Band minimum with Rashba spin–orbit coupling and a Zeeman term, in a hexagonal lattice with plane group p3m1

A spin-½ particle in the infinite plane has H = p² + 1.5 p₁σy − 1.5 p₂σx + 0.8 σz + V, where p₁ and p₂ are the components of −i∇ along ∇x and across it (on the side of ∇y), and

V = −0.2 C₁ − 0.2 C₂ − 0.1 C₃ − 0.1 C₄
C₁ = cos x + cos y + cos(x − y)
C₂ = sin x − sin y − sin(x − y)
C₃ = cos(2x − y) + cos(x − 2y) + cos(x + y)
C₄ = sin 2x − sin 2y − sin(2x − 2y)

The coordinates are the phases bᵢ·r of the cell's reciprocal basis, so ∇² = ∂x² + ∂x∂y + ∂y², with energies in units of ħ²b₁²/2m. Reciprocal vectors G = (h, j) have integer entries, and |G|² = h² + hj + j². Bound its least energy E₁ over all Bloch vectors.

Bounds are rounded outwards (lower ones down, upper ones up), and squared distances are rounded up. Percentages come from the printed numbers.

Term by term V ≥ −(0.2×3 + 0.2×3 + 0.1×3 + 0.1×3) = −1.8, and subdividing the cell proves V ≥ v = −0.901. First bound E₀, the least energy of p² + V, whose eigenfunction is positive and so fully symmetric.

function | t = p² | mean square
f₁ = 1 | 0 | 1
f₂ = cos x + cos y + cos(x − y) | 1 | 3/2
f₃ = sin x − sin y − sin(x − y) | 1 | 3/2
f₄ = cos(2x − y) + cos(x − 2y) + cos(x + y) | 3 | 3/2
f₅ = cos 2x + cos 2y + cos(2x − 2y) | 4 | 3/2
f₆ = sin 2x − sin 2y − sin(2x − 2y) | 4 | 3/2
f₇ = cos(3x − 2y) + cos(3x − y) + cos(2x − 3y) + cos(2x + y) + cos(x − 3y) + cos(x + 2y) | 7 | 3
f₈ = sin(3x − 2y) − sin(3x − y) + sin(2x − 3y) − sin(2x + y) − sin(x − 3y) + sin(x + 2y) | 7 | 3
f₉ = sin 3x − sin 3y − sin(3x − 3y) | 9 | 3/2

C₁f₁ = f₂
C₂f₁ = f₃
C₃f₁ = f₄
C₄f₁ = f₆
Vf₁ = −0.2 f₂ − 0.2 f₃ − 0.1 f₄ − 0.1 f₆
C₁f₂ = (3/2) f₁ + f₂ + f₄ + (1/2) f₅
C₂f₂ = −f₃ + (1/2) f₆
C₃f₂ = f₂ + f₅ + (1/2) f₇
C₄f₂ = (1/2) f₃ − (1/2) f₈ + (1/2) f₉
Vf₂ = −0.3 f₁ − 0.3 f₂ + 0.15 f₃ − 0.2 f₄ − 0.2 f₅ − 0.1 f₆ − 0.05 f₇ + 0.05 f₈ − 0.05 f₉

Orthogonal to f₁ and f₂, p² + V ≥ t + v ≥ 1 − 0.901 = 0.099. So E = −0.224 is a lower bound if the Schur complement of p² + V − E on f₁ and f₂ is nonnegative. Each other function lowers that by at most the product of its couplings over t + v − E, which leaves [[a, b], [b, c]], with
a = 0.224 − 0.06/0.323 − 0.015/2.323 − 0.015/3.323 ≥ 0.0272
c = 1.386 − 0.03375/0.323 − 0.06/2.323 − 0.075/3.323 − 0.015/6.323 − 0.00375/8.323 ≥ 1.2302
|b| = |−0.3 + 0.045/0.323 − 0.03/2.323 − 0.015/3.323| ≤ 0.1782
As a > 0 and ac ≥ b², E₀ ≥ −0.224. From above, f₁ + u f₂ has energy (−0.6 u + 1.05 u²)/(1 + 1.5 u²), and u = 0.26 gives E₀ ≤ −0.077. More functions give −0.125 ≤ E₀ ≤ −0.124.

Without V the least energy is min [p² − √(2.25 p² + 0.64)] = −3049/3600, so E₁ ≥ −1.75. Multiplying the minimizing spinor plane wave by that eigenfunction gives E₁ ≤ E₀ − 3049/3600 ≤ −0.97. Completing squares, H = (p₁ + 0.75σy)² + (p₂ − 0.75σx)² − 1.125 + 0.8σz + V. A gauge field, even a matrix one, can't bring the kinetic energy below that of the spinor's modulus, so this diamagnetic inequality gives E₁ ≥ E₀ − 1.125 − 0.8 ≥ −2.05. Or give a share s of p² to the spin terms and the rest to V, and add the two parts' least energies. These rows include the best of s = 0.1, 0.2, …, 0.9:

s | spin part ≥ | lattice part ≥ | E₁ ≥
0.5 | −1.27 | −0.24 | −1.51
0.7 | −1.01 | −0.34 | −1.35
0.9 | −0.89 | −0.55 | −1.44

V's symmetries, with the spin turned to match and time reversed for each reflection, leave 1/6 of the zone, a triangle with corners Γ = (0, 0), K′ = (2/3, −1/3) and K = (1/3, 1/3). Keep 146 spinor waves, and use H ≥ p² − 1.5 |p| − 1.701 on the rest, with |p| ≥ |G| − max |k|, in a Schur complement at energy 0.4, to get a lower matrix. Cut the domain into cells, and let μ be the lower matrix's least eigenvalue at k, which is at most the lowest band there. For any point c, μ − |k − c|² is concave in k, so its least value at the corners bounds the whole cell. With rounded entries, eight triangles give E₁ ≥ −1.21:

corners | μ there | c | squared distance to c | least difference
Γ, (1/3, −1/6), (1/6, 1/6) | −1.16, −1.18, −1.17 | (0.21, −0.02) | 0.05, 0.02, 0.03 | −1.21
(1/6, 1/6), (1/3, −1/6), (1/3, 1/12) | −1.17, −1.18, −1.18 | (0.29, −0.02) | 0.03, 0.02, 0.02 | −1.20
(1/6, 1/6), (1/3, 1/12), K | −1.17, −1.18, −1.18 | (0.29, 0.23) | 0.03, 0.02, 0.02 | −1.20
(1/3, −1/6), (1/2, −1/4), (1/2, 0) | −1.18, −1.18, −1.18 | (0.42, −0.08) | 0.03, 0.03, 0.02 | −1.21
(1/3, −1/6), (1/2, 0), (1/3, 1/12) | −1.18, −1.18, −1.18 | (0.42, −0.08) | 0.03, 0.02, 0.03 | −1.21
(1/3, 1/12), (1/2, 0), K | −1.18, −1.18, −1.18 | (0.42, 0.17) | 0.03, 0.03, 0.03 | −1.21
(1/2, −1/4), (7/12, −1/6), (1/2, 0) | −1.18, −1.18, −1.18 | (0.5, −0.12) | 0.02, 0.01, 0.02 | −1.20
(1/2, −1/4), K′, (7/12, −1/6) | −1.18, −1.19, −1.18 | (0.62, −0.29) | 0.02, 0.01, 0.02 | −1.20

Ritz's value at K′ gives E₁ ≤ −1.182029. The slack is the distance to the best upper bound, as a share of E₀ − E₁ ≈ 1.06. Now bisect the worst cell repeatedly, each half keeping its parent's bound if that is better. Here the corner values and distances aren't rounded.

method | E₁ ≥ | slack | time
diamagnetic | −2.05 | 82% | –
sharing, s = 0.7 | −1.35 | 16% | –
one triangle | −1.29 | 10% | 22 ms
eight triangles | −1.197 | 1.4% | 0.3 s
30 triangles | −1.1831 | 0.10% | 0.99 s
120 triangles | −1.182032 | 0.00028% | 3.8 s

So −1.182032 ≤ E₁ ≤ −1.182029. At Γ the band is at least −1.157, so the minimum isn't there. The spin terms gain between 1.24 and 1.25 times what they do without V. At other couplings:

spin–orbit terms times | E₀ − E₁ | without V | a near-best k
0.5 | [0.82, 0.83] | 0.80 | (0, 0)
1 | [1.05, 1.06] | 0.85 | (0.67, −0.33)
1.5 | [1.66, 1.67] | 1.39 | (0, 0)